Single positivity conditions for spinless fermions on an infinite sawtooth chain

The c are fermion operators, and n = c†c. The number of particles is free. H is the sum of h over all shifts of the site numbers by multiples of 2. Enclose the ground-state energy per cell, e₀, for
  (a) h = 2n₁n₂ + 2n₁n₃ + 2n₂n₃ + (c†₁c₂ + c†₁c₃ + c†₂c₃ + h.c.)
  (b) h = −4n₁ − 4n₂ + 2n₁n₂ + 3n₁n₃ + 3n₂n₃ − (c†₁c₂ + c†₁c₃ + c†₂c₃ + h.c.)

Bounds are rounded outwards (lower ones down, upper ones up). Percentages come from the rounded numbers as printed.

(a) H is unchanged by complex conjugation and shifts. Average the ground state over the group that these generate, and write ≃ between operators that then have equal means. Then h ≃ 2c†₁c₂ + 2c†₁c₃ + 2c†₂c₃ + 2n₁n₂ + 2n₁n₃ + 2n₂n₃. The aim is to write this as a constant plus positive multiples of operators P with ⟨P⟩ ≥ 0. Below, |A|² is A†A. The standard conditions D, Q and G are A†A for A made of cc, c†c† and c†c, while T1 and T2 are A†A + AA† for ccc and c†cc.

With inequalities on single sites and bonds, the operators are
  P₁ = n₁n₂ (D)
  P₂ = |n₁(1 − n₂) + c†₁c₂|² = n₁ + n₂ − 2n₁n₂ + (c†₁c₂ + h.c.) ≃ n₁ + n₂ + 2c†₁c₂ − 2n₁n₂
  P₃ = n₁n₃ (D)
  P₄ = (1 − n₁)(1 − n₃) = 1 − n₁ − n₃ + n₁n₃ ≃ 1 − 2n₁ + n₁n₃ (Q)
  P₅ = |n₁(1 − n₃) + c†₁c₃|² = n₁ + n₃ − 2n₁n₃ + (c†₁c₃ + h.c.) ≃ 2n₁ + 2c†₁c₃ − 2n₁n₃
  P₆ = n₂n₃ (D)
  P₇ = (1 − n₂)(1 − n₃) = 1 − n₂ − n₃ + n₂n₃ ≃ 1 − n₁ − n₂ + n₂n₃ (Q)
  P₈ = |n₂(1 − n₃) + c†₂c₃|² = n₂ + n₃ − 2n₂n₃ + (c†₂c₃ + h.c.) ≃ n₁ + n₂ + 2c†₂c₃ − 2n₂n₃
Then h ≃ 4P₁ + P₂ + 3P₃ + P₄ + P₅ + 2P₆ + 2P₇ + P₈ − 3, so e₀ ≥ −3.

Allowing triangles too, the new operators are
  P₉ = |c₁ + c₂ + c₃|² = n₁ + n₂ + n₃ + (c†₁c₂ + c†₁c₃ + c†₂c₃ + h.c.) ≃ 2n₁ + n₂ + 2c†₁c₂ + 2c†₁c₃ + 2c†₂c₃
  P₁₀ = n₁n₂n₃ + (1 − n₁)(1 − n₂)(1 − n₃) = 1 − n₁ − n₂ − n₃ + n₁n₂ + n₁n₃ + n₂n₃ ≃ 1 − 2n₁ − n₂ + n₁n₂ + n₁n₃ + n₂n₃ (T1)
Then h ≃ P₁ + P₃ + P₆ + P₉ + P₁₀ − 1, so e₀ ≥ −1.

For an upper bound, take the state (unnormalized; a ket lists its sites' occupations, and its own creation operators stand in the order of those sites), repeated every four sites:
  |1000⟩ + 4|0100⟩ − 7|0010⟩ + 5|0001⟩ on sites 3, 4, 5 and 6, with ⟨c†₅c₆⟩ = −5/13, ⟨n₅n₆⟩ = ⟨n₃n₄⟩ = ⟨n₃n₅⟩ = ⟨n₄n₅⟩ = 0, ⟨n₅⟩ = 7/13, ⟨n₃⟩ = 1/91, ⟨n₆⟩ = 25/91, ⟨c†₃c₄⟩ = 4/91, ⟨c†₃c₅⟩ = −1/13, ⟨c†₄c₅⟩ = −4/13
The blocks are created one after another. Between two of them, hopping has mean 0, and densities are independent. For two cells, this gives 2·(−5/13) + 2·(4/91) + 2·(−1/13) + 2·(−4/13) = −132/91 from the hopping and 2·(7/13)·(1/91) + 2·(25/91)·(1/91) = 148/8281 from the interaction. So per cell ⟨h⟩ = −5932/8281 ≤ −0.7163.

Hence −1 ≤ e₀ ≤ −0.7163, a gap of 39% of the energy that the trial state gains by hopping (0.725 per cell). A ring of 12 sites gives −0.765 (uncertified).

(b) Average as before. Then h ≃ −4n₁ − 4n₂ − 2c†₁c₂ − 2c†₁c₃ − 2c†₂c₃ + 2n₁n₂ + 3n₁n₃ + 3n₂n₃.

With inequalities on single sites and bonds, the operators are
  P₁ = n₁n₂ (D)
  P₂ = (1 − n₁)(1 − n₂) = 1 − n₁ − n₂ + n₁n₂ (Q)
  P₃ = |n₁(1 − n₂) − c†₁c₂|² = n₁ + n₂ − 2n₁n₂ − (c†₁c₂ + h.c.) ≃ n₁ + n₂ − 2c†₁c₂ − 2n₁n₂
  P₄ = n₁n₃ (D)
  P₅ = (1 − n₁)(1 − n₃) = 1 − n₁ − n₃ + n₁n₃ ≃ 1 − 2n₁ + n₁n₃ (Q)
  P₆ = |n₁(1 − n₃) − c†₁c₃|² = n₁ + n₃ − 2n₁n₃ − (c†₁c₃ + h.c.) ≃ 2n₁ − 2c†₁c₃ − 2n₁n₃
  P₇ = (1 − n₂)(1 − n₃) = 1 − n₂ − n₃ + n₂n₃ ≃ 1 − n₁ − n₂ + n₂n₃ (Q)
  P₈ = |n₂(1 − n₃) − c†₂c₃|² = n₂ + n₃ − 2n₂n₃ − (c†₂c₃ + h.c.) ≃ n₁ + n₂ − 2c†₂c₃ − 2n₂n₃
Then h ≃ 3P₁ + P₂ + P₃ + 4P₄ + P₅ + P₆ + 5P₇ + P₈ − 7, so e₀ ≥ −7.

Allowing triangles too, the new operators are
  P₉ = n₂n₃ (D)
  P₁₀ = |c†₁ + 2c†₂ + c†₃|² = 6 − n₁ − 4n₂ − n₃ − (2c†₁c₂ + c†₁c₃ + 2c†₂c₃ + h.c.) ≃ 6 − 2n₁ − 4n₂ − 4c†₁c₂ − 2c†₁c₃ − 4c†₂c₃
  P₁₁ = n₁n₂n₃ + (1 − n₁)(1 − n₂)(1 − n₃) = 1 − n₁ − n₂ − n₃ + n₁n₂ + n₁n₃ + n₂n₃ ≃ 1 − 2n₁ − n₂ + n₁n₂ + n₁n₃ + n₂n₃ (T1)
Then 2h ≃ 4P₄ + P₆ + 2P₉ + P₁₀ + 4P₁₁ − 10, so e₀ ≥ −5.

For an upper bound, take the state, repeated every four sites:
  2|1100⟩ + 6|1010⟩ + 3|1001⟩ + 2|0110⟩ + |0101⟩ on sites 4, 5, 6 and 7, with ⟨c†₅c₆⟩ = 2/9, ⟨c†₅c₇⟩ = 1/9, ⟨c†₆c₇⟩ = 10/27, ⟨n₅n₆⟩ = ⟨n₄n₅⟩ = 2/27, ⟨n₅n₇⟩ = 1/54, ⟨n₆n₇⟩ = 0, ⟨n₅⟩ = 1/6, ⟨n₆⟩ = 20/27, ⟨c†₄c₅⟩ = 5/18, ⟨n₇⟩ = 5/27, ⟨n₄⟩ = 49/54
For two cells, this gives −2·(2/9) − 2·(1/9) − 2·(10/27) − 2·(5/18) = −53/27 from the hopping, 5·(2/27) + 3·(1/54) + 2·(5/27)·(49/54) + 3·(5/27)·(1/6) = 623/729 from the interaction and −4·(1/6) − 4·(20/27) − 4·(5/27) − 4·(49/54) = −8 from the site terms. So per cell ⟨h⟩ = −3320/729 ≤ −4.5541.

Hence −5 ≤ e₀ ≤ −4.5541, a gap of 45% of the energy that the trial state gains by hopping (0.981 per cell). A ring of 12 sites gives −4.738.